Second-order bounds on the dipole moment μ_y of methyl acrylate

Methyl acrylate, C₄H₆O₂, has the SMILES C=CC(=O)OC, whose order numbers its heavy atoms. Its heavy atoms are held planar, with these (x, y, z) in Å and their images under x → −x: C1 (0, 0.03, −2.51), C2 (0, −0.58, −1.32), C3 (0, 0.21, −0.06), O4 (0, 1.42, 0.02), O5 (0, −0.62, 1.01), C6 (0, 0.04, 2.29), H on C1 (0, 1.12, −2.57), H on C1 (0, −0.52, −3.44), H on C6 (0.89, 0.66, 2.40), H on C6 (0, −0.76, 3.03). The other hydrogens lie on the outer bisectors, with C–H = 1.09 Å. π means odd in x. Ĥ is the Coulomb Hamiltonian of 8 π electrons (38 more are frozen) in 7 orbitals: π₁² π₂² π₃² π₄² of Hartree–Fock (RHF) in cc-pVDZ, and the 3 virtual π combinations closest to the STO-3G space. Its rounded integrals define a finite-basis problem, not the continuum one. Energies are in Eh, with totals counted from E(RHF) = −304.702 Eh. The Fock levels are π₁ −0.665 (39% on O5), π₂ −0.551 (26% on O4), π₃ −0.458 (49% on O5), π₄ −0.390 (47% on C2), π₅ 0.191 (37% on C1), π₆ 0.364 and π₇ 0.633 (52% on H). Percentages are uncertified weights of orbitals on atoms (all H together) and, below, of vectors in excitations i → a of the RHF determinant (only the largest are listed).

ψ is the lowest of 490 ¹A′ states (in Cs), and A is the dipole moment μ_y, Σqy over all charges q, about the centre of nuclear charge (in D). Operators are projected on these states. Enclose ⟨A⟩ in ψ with a width quadratic in the error of the trial states φ: the normalized Møller–Plesset wavefunctions through a given order. A sharp floor under the second level may be used. Bounds are rounded outwards. Widths are taken from the printed bounds; other table entries, intermediate steps and diagnostics use unrounded values.

As exceptions, shares of the width and ratios quoted in the text come from the printed numbers. The bound s on the sine of φ's angle to ψ is rounded up.

The one-electron matrix of A has the rounded eigenvalues −6.3, −3.07, −0.66, 0.31, 0.57, 3.2, 3.39, and the frozen electrons add 1.05. Filling the unrounded ones from either end with 4 pairs gives A₋ = −18.4 ≤ A ≤ A₊ = 16. The second ¹A′ level (44% π₃ → π₅), rounded down, is β = 0.331. A verified Cholesky factorization of Ĥ − β plus a rank-one term proves that only ψ lies below it (this step needs the whole matrix, and is not timed below). Let E and a be the means in φ, r = (Ĥ − E)φ, σ = ‖r‖ and f = (A − a)φ. By Temple and Eckart, the sine of φ's angle to ψ is at most s = σ/√(σ² + (β − E)²).

For x ⊥ φ, subtracting [Ĥ, |x⟩⟨φ| − |φ⟩⟨x|] from A leaves ⟨A⟩ unchanged since ψ is an eigenstate (the hypervirial theorem). In φ, the mean becomes a′ = a − 2⟨r, x⟩ and the spread ρ = ‖f − Kx‖, where K is Ĥ − E projected off φ. Splitting ψ along and across φ then puts ⟨A⟩ between a′ ∓ 2sρ + s²(A∓ − a′ ∓ 2σ‖x‖), and solving Kx ≈ f removes the term linear in s.

Order 3 has E = −0.0552 and σ = 0.02230, so s = 0.02230/√(0.02230² + 0.3862²) ≈ 0.0577. It has a = −1.339, ‖f‖ = 4.547 and ⟨r, f⟩ = −0.0187. On f, K has mean 0.62033 and root mean square 0.65322, so the best multiple is x = (0.62033/0.65322²) f = 1.45 f, with ρ = 4.547×√(1 − (0.62033/0.65322)²) ≈ 1.42. With x minimizing ρ among m vectors f, Kf, …:
m | ms | ρ | ‖x‖ | a′ | 2sρ | lower | upper
0 | – | 4.55 | 0 | −1.339 | 0.524 | −2.0 | −0.7
1 | 1 | 1.42 | 6.61 | −1.285 | 0.164 | −1.51 | −1.06
2 | 4 | 0.464 | 8.11 | −1.253 | 0.0535 | −1.37 | −1.14
4 | 8 | 0.144 | 8.38 | −1.251 | 0.0166 | −1.33 | −1.17
8 | 13 | 0.0100 | 8.44 | −1.248 | 0.00116 | −1.31 | −1.18
16 | 19 | 5.63×10⁻⁵ | 8.44 | −1.248 | 6.49×10⁻⁶ | −1.31 | −1.18

At m = 8 the bounds are −1.248 − 0.00116 − 0.00332×(17.15 + 0.38) and −1.248 + 0.00116 + 0.00332×(17.25 + 0.38). The two terms in ρ are then 1.8% of the width, against 81% at m = 0. The last x is 35% π₃ → π₅, 20% π₄ → π₆ and 12% π₂ → π₅, and its largest contributions to a′ − a are 0.017 (π₃ → π₅), 0.0086 (π₃ → π₆) and 0.0078 (π₂ → π₅).

Diagonalization gives −1.247324, from which these errors are counted. Each row uses the first m within 15% of its best width, and the last column divides its width by 0.336, the distance from RHF's −1.583 to the uncertified true −1.247 (A₋ or A₊ marks a bound no better than that):
φ | dimension | σ | s | error of a | of the last a′ | width at m = 0 | m used | lower | upper | relative width
RHF | 1 | 0.235 | 0.579 | −0.34 | −0.0058 | 25 | 4 | −9 | 7 | 48
order 1 | 91 | 0.0923 | 0.239 | −0.30 | −0.0010 | 6.5 | 4 | −2.5 | 0.0 | 7.4
order 2 | 420 | 0.0440 | 0.114 | −0.18 | −0.0017 | 2.6 | 8 | −1.49 | −1.01 | 1.4
order 3 | 490 | 0.0223 | 0.0577 | −0.092 | −0.00069 | 1.3 | 8 | −1.31 | −1.18 | 0.39
order 4 | 490 | 0.0114 | 0.0294 | −0.046 | −0.00020 | 0.57 | 8 | −1.264 | −1.232 | 0.095
order 6 | 490 | 0.00280 | 0.00724 | −0.010 | −9.1×10⁻⁶ | 0.14 | 8 | −1.2484 | −1.2463 | 0.0063
order 8 | 490 | 0.000637 | 0.00165 | −0.0017 | −2.1×10⁻⁷ | 0.031 | 16 | −1.247372 | −1.247277 | 0.00028

From order 1 to order 8, s falls 140-fold, the plain width 210-fold and the corrected one 26000-fold. The RHF value, −1.5831363, is first excluded by order 2, and order 8 proves that correlation in this space raises ⟨A⟩ by 0.335764 to 0.335860 D. ⟨A⟩ is negative, as order 2 is the first to prove. Of the uncertified shift, 0.336, changes of occupation (chiefly π₂ −0.026, π₃ −0.020, π₄ −0.071, π₅ +0.072 and π₆ +0.043) supply −0.033. The other 0.369 is off-diagonal, A_pq times the density matrix, with its largest terms from π₃–π₅ (2×1.69×0.0197 ≈ 0.067), π₁–π₃ (2×2.85×0.0101 ≈ 0.058) and π₂–π₅ (2×1.31×0.0212 ≈ 0.056).

Changing C2–C3 from 1.49 Å (moving its two sides rigidly), with new orbitals, order 8 gives:
C2–C3 | RHF | range | s | m | ρ | a′ | lower | upper
1.30 Å | −1.59 | [−18.5, 15.1] | 0.0023 | 16 | 6.2×10⁻⁵ | −1.26703 | −1.26713 | −1.26694
1.60 Å | −1.58 | [−18.5, 16.6] | 0.0015 | 16 | 2.1×10⁻⁵ | −1.237341 | −1.237379 | −1.237301
1.80 Å | −1.58 | [−19.4, 17.6] | 0.0014 | 16 | 1.6×10⁻⁵ | −1.223880 | −1.223914 | −1.223845

So ⟨A⟩ rises at each step from 1.30 Å to 1.80 Å.